The hyperfine ground state of an organic triplet with 12 nuclei

A spin 1, S₁, has H = Σ A S₁·I (model values, MHz) with 2 × ¹³C (I = 1/2, A = 30), 2 × ¹H (I = 1/2, A = 10), 2 × ¹H (I = 1/2, A = 8), 4 × ¹³C (I = 1/2, A = −1), 1 × ¹H (I = 1/2, A = −50) and 1 × ¹H (I = 1/2, A = −60). Bound the lowest energy E₀.

Bounds are rounded outwards (lower ones down, upper ones up), term by term in the sums for δ. Errors come from the printed bounds.

E₀ is at least the sum of the minima of H's parts, and for spins a ≤ b a dot product lies between −a(b+1) and ab. Nucleus by nucleus, E₀ ≥ −2×30×(1/2)×(1 + 1) − 2×10×(1/2)×(1 + 1) − 2×8×(1/2)×(1 + 1) − 4×1×1×(1/2) − 50×1×(1/2) − 60×1×(1/2) = −153.

Call the groups' total spins S₂ to S₇. A star of bonds has no sign problem, so by Perron–Frobenius the ground state has each at its largest size, K = 2×1/2 = 1 for S₂, 2×1/2 = 1 for S₃, 2×1/2 = 1 for S₄, 4×1/2 = 2 for S₅, 1/2 for S₆ and 1/2 for S₇. Lieb–Mattis gives its total spin, S = |1 + 1 + 1 − 2 − 1/2 − 1/2 − 1| = 1. The collinear state gives E₀ ≤ −1×(30×1 + 10×1 + 8×1 + 1×2 + 50×1/2 + 60×1/2) = −105, and group by group E₀ ≥ −30×1×(1 + 1) − 10×1×(1 + 1) − 8×1×(1 + 1) − 1×1×2 − 50×1×(1/2) − 60×1×(1/2) = −153.

Slice the couplings into nested layers, each with one coupling to a sum of spins S(…):
  20 S₁·S₂ ≥ −20×1×(1 + 1) = −40
  2 S₁·S(2,3) ≥ −2×1×(2 + 1) = −6
  8 S₁·S(2,3,4) ≥ −8×1×(3 + 1) = −32
  −S₁·S₅ ≥ −1×1×2 = −2
  −50 S₁·S₆ ≥ −50×1×(1/2) = −25
  −60 S₁·S₇ ≥ −60×1×(1/2) = −30
So E₀ ≥ −135.

The negative couplings give at least −57, and the positive ones can be treated better. Split S₁ into 2 spins 1/2, and minimize each alone. For spin 1/2 and A > 0 the ground state has every group up and the central spin down, mixed with single flip-flops. Its energy is −ΣAK/2 − δ, where the secular equation reads δ = Σ A²K/(2ΣAK + 2δ − A). Here 2ΣAK = 96 and A²K = 30²×1 = 900, 10²×1 = 100, 8²×1 = 64. The right side falls with δ, so upper and lower bounds alternate, starting from half the largest A:
  δ ≤ 15 gives δ ≥ 900/96 + 100/116 + 64/118 ≥ 9.37 + 0.86 + 0.54 = 10.77
  δ ≥ 10.77 gives δ ≤ 900/87.54 + 100/107.54 + 64/109.54 ≤ 10.29 + 0.93 + 0.59 = 11.81
  δ ≤ 11.81 gives δ ≥ 900/89.62 + 100/109.62 + 64/111.62 ≥ 10.042 + 0.912 + 0.573 = 11.527
  δ ≥ 11.527 gives δ ≤ 900/89.054 + 100/109.054 + 64/111.054 ≤ 10.107 + 0.917 + 0.577 = 11.601
So E₀ ≥ −57 − 2×(96/4 + 11.601) = −128.202.

From above, couple spins of sizes a and b to c (a ⊗ b → c), step by step. In a coupled state Sᵢ acts as gᵢS(X) (projection theorem), with g = 1 at first. Joining X to Y adds the energy G times the product S(X)·S(Y), where G = Σ A gᵢgⱼ over the bonds between them:
  Align S(1,6,7) to 2: g = 1/4 for spin 1/2 and 1/2 for spin 1, inner bonds −50×0.5 − 60×0.5 = −55.
  Align S(3,4) to 2: g = 1/2.
  S(1,6,7) with S₂, 2 ⊗ 1 → 1: product (2 − 6 − 2)/2 = −3, G = 30×(1/2) = 15, energy −45; g scales by (6 − 3)/2 = 3/2 and −1/2.
  S(1,2,6,7) with S(3,4), 1 ⊗ 2 → 1: product (2 − 2 − 6)/2 = −3, G = 10×(1/2)×(3/4) + 8×(1/2)×(3/4) = 6.75, energy −20.25; g scales by (2 − 3)/2 = −1/2 and 3/2.
  S(1,2,3,4,6,7) with S₅, 1 ⊗ 2 → 1: product (2 − 2 − 6)/2 = −3, G = −1×(−3/8) = 0.375, energy −1.125.
So E₀ ≤ −55 − 45 − 20.25 − 1.125 = −121.375, with S = 1.

Diagonalizing 251 states certifies −123.48 ≤ E₀ ≤ −123.47 MHz. Measured from the upper end, and relative to the 18.47 that it gains below the collinear state, the errors are 160% for nuclei, 160% for groups, 62% for layers, 26% for δ and 11% for the coupled state. At total Sᶻ = 1, ⟨Sᶻ⟩ ≈ 0.287 for S₁, −0.282 for S₂, −0.393 for S₃, −0.419 for S₄, 1.494 for S₅, 0.157 for S₆ and 0.156 for S₇.